The quantum defect of the 1s nd series around a charge 6 with an inner particle of mass 1 and charge −2

In atomic units and in the continuum, with a fixed centre, H = p₁²/2 + p₂²/2 − 12/r₁ − 6/r₂ + 2/r₁₂. Write its levels with L = 2 and even parity as −72 + εₙ, for n = 3, 4, …, and bound εₙ.

Final and intermediate bounds are rounded outwards (lower ones down, upper ones up), with their coefficients rounded in the safe direction. Gaps come from the printed bounds.

1. Projection. Let P put particle 1 in e^(−12r), at −72. States orthogonal to P lie above −18 − 18 = −36 even without repulsion. As ⟨r₁²⟩ = 1/48 ≤ 0.145², Pr₁₂P ≤ √(r² + 0.145²)P, with r = r₂. By Cauchy–Schwarz 1/r₁₂ ≥ P(Pr₁₂P)⁻¹P, so the εₙ lie above the d levels of V = −6/r + 2/√(r² + 0.145²).

2. Tangents. With y = r/0.145, the repulsion is 0.29f(y)/r², where f = y²/√(1 + y²). Its slope y(y² + 2)/(1 + y²)^(3/2) rises until y = √2 and then stays above 1, so f lies above its tangents of slope at most 1, whose coefficients are rounded down here. Each gives a Coulomb potential with a 1/r² term, which is solved by lowering ℓ and n by some δ. The rows include the best of six tangents tried.
At y = 8/15, the line 0.836y − 0.196 gives V ≥ −4.328/r − 0.0569/r², δ = 2.5 − √(2.5² − 0.1138) ≤ 0.0229 and ε₃ ≥ −4.328²/(2·2.9771²) ≥ −1.0568.
At y = 3/4, the line 0.984y − 0.288 gives V ≥ −4.032/r − 0.0836/r², δ = 2.5 − √(2.5² − 0.1672) ≤ 0.0337 and ε₃ ≥ −4.032²/(2·2.9663²) ≥ −0.9239.
At y² = (√5 − 1)/2, the line y − 0.301 gives V ≥ −4/r − 0.0873/r², δ = 2.5 − √(2.5² − 0.1746) ≤ 0.0352 and ε₃ ≥ −4²/(2·2.9648²) ≥ −0.9102.

3. Trial states. The cloud of e^(−12r) has the potential 1/r − (12 + 1/r)e^(−24r) < 1/r. So outer orbitals of charge 4 give εₙ ≤ −8/n², by min–max. In particular ε₃ ≤ −8/9 ≤ −0.8888.

Result: −0.9102 ≤ ε₃ ≤ −0.8888. Relative to the fully screened binding energy, 8/9, the gaps are 18.9% (slope 0.836), 3.9% (slope 0.984) and 2.4% (slope 1). Higher up, with the best of these lines each time:
−0.5090 ≤ −4²/(2·3.9648²) ≤ ε₄ ≤ −1/2 = −0.5
−0.3246 ≤ −4²/(2·4.9648²) ≤ ε₅ ≤ −8/25 = −0.32
−0.1650 ≤ −4²/(2·6.9648²) ≤ ε₇ ≤ −8/49 ≤ −0.1632
−0.020071 ≤ −4²/(2·19.9648²) ≤ ε₂₀ ≤ −1/50 = −0.02
Every member's quantum defect lies between 0 and 0.0352.

Second case. With a fixed centre, H = p₁²/2 + p₂²/2 − 16/r₁ − 8/r₂ + 2/r₁₂. Write its levels with L = 2 and even parity as −128 + εₙ, for n = 3, 4, …, and bound εₙ.

1. Projection. Let P put particle 1 in e^(−16r), at −128. States orthogonal to P lie above −32 − 32 = −64 even without repulsion. As ⟨r₁²⟩ = 3/256 ≤ 0.109², Pr₁₂P ≤ √(r² + 0.109²)P, with r = r₂. By Cauchy–Schwarz 1/r₁₂ ≥ P(Pr₁₂P)⁻¹P, so the εₙ lie above the d levels of V = −8/r + 2/√(r² + 0.109²).

2. Tangents. With y = r/0.109, the repulsion is 0.218f(y)/r², where f = y²/√(1 + y²).
At y = 8/15, the line 0.836y − 0.196 gives V ≥ −6.328/r − 0.0428/r², δ = 2.5 − √(2.5² − 0.0856) ≤ 0.0172 and ε₃ ≥ −6.328²/(2·2.9828²) ≥ −2.2504.
At y = 3/4, the line 0.984y − 0.288 gives V ≥ −6.032/r − 0.0628/r², δ = 2.5 − √(2.5² − 0.1256) ≤ 0.0253 and ε₃ ≥ −6.032²/(2·2.9747²) ≥ −2.0560.
At y² = (√5 − 1)/2, the line y − 0.301 gives V ≥ −6/r − 0.0657/r², δ = 2.5 − √(2.5² − 0.1314) ≤ 0.0265 and ε₃ ≥ −6²/(2·2.9735²) ≥ −2.0359.

3. Trial states. The cloud of e^(−16r) has the potential 1/r − (16 + 1/r)e^(−32r) < 1/r. So outer orbitals of charge 6 give εₙ ≤ −18/n², by min–max. In particular ε₃ ≤ −2.

Result: −2.0359 ≤ ε₃ ≤ −2. Relative to the fully screened binding energy, 2, the gaps are 12.5% (slope 0.836), 2.8% (slope 0.984) and 1.8% (slope 1). Higher up, with the best of these lines each time:
−1.141 ≤ −6²/(2·3.9735²) ≤ ε₄ ≤ −9/8 = −1.125
−0.7277 ≤ −6²/(2·4.9735²) ≤ ε₅ ≤ −18/25 = −0.72
−0.3702 ≤ −6²/(2·6.9735²) ≤ ε₇ ≤ −18/49 ≤ −0.3673
−0.04512 ≤ −6²/(2·19.9735²) ≤ ε₂₀ ≤ −9/200 = −0.045
Every member's quantum defect lies between 0 and 0.0265.

Third case. With a fixed centre, H = p₁²/2 + p₂²/2 − 24/r₁ − 12/r₂ + 2/r₁₂. Write its levels with L = 2 and even parity as −288 + εₙ, for n = 3, 4, …, and bound εₙ.

1. Projection. Let P put particle 1 in e^(−24r), at −288. States orthogonal to P lie above −72 − 72 = −144 even without repulsion. As ⟨r₁²⟩ = 1/192 ≤ 0.0722², Pr₁₂P ≤ √(r² + 0.0722²)P, with r = r₂. By Cauchy–Schwarz 1/r₁₂ ≥ P(Pr₁₂P)⁻¹P, so the εₙ lie above the d levels of V = −12/r + 2/√(r² + 0.0722²).

2. Tangents. With y = r/0.0722, the repulsion is 0.1444f(y)/r², where f = y²/√(1 + y²).
At y = 8/15, the line 0.836y − 0.196 gives V ≥ −10.328/r − 0.0284/r², δ = 2.5 − √(2.5² − 0.0568) ≤ 0.0114 and ε₃ ≥ −10.328²/(2·2.9886²) ≥ −5.9713.
At y = 3/4, the line 0.984y − 0.288 gives V ≥ −10.032/r − 0.0416/r², δ = 2.5 − √(2.5² − 0.0832) ≤ 0.0167 and ε₃ ≥ −10.032²/(2·2.9833²) ≥ −5.6540.
At y² = (√5 − 1)/2, the line y − 0.301 gives V ≥ −10/r − 0.0435/r², δ = 2.5 − √(2.5² − 0.087) ≤ 0.0175 and ε₃ ≥ −10²/(2·2.9825²) ≥ −5.6210.

3. Trial states. The cloud of e^(−24r) has the potential 1/r − (24 + 1/r)e^(−48r) < 1/r. So outer orbitals of charge 10 give εₙ ≤ −50/n², by min–max. In particular ε₃ ≤ −50/9 ≤ −5.5555.

Result: −5.6210 ≤ ε₃ ≤ −5.5555. Relative to the fully screened binding energy, 50/9, the gaps are 7.5% (slope 0.836), 1.8% (slope 0.984) and 1.2% (slope 1). Higher up, with the best of these lines each time:
−3.153 ≤ −10²/(2·3.9825²) ≤ ε₄ ≤ −25/8 = −3.125
−2.015 ≤ −10²/(2·4.9825²) ≤ ε₅ ≤ −2
−1.0256 ≤ −10²/(2·6.9825²) ≤ ε₇ ≤ −50/49 ≤ −1.0204
−0.12522 ≤ −10²/(2·19.9825²) ≤ ε₂₀ ≤ −1/8 = −0.125
Every member's quantum defect lies between 0 and 0.0175.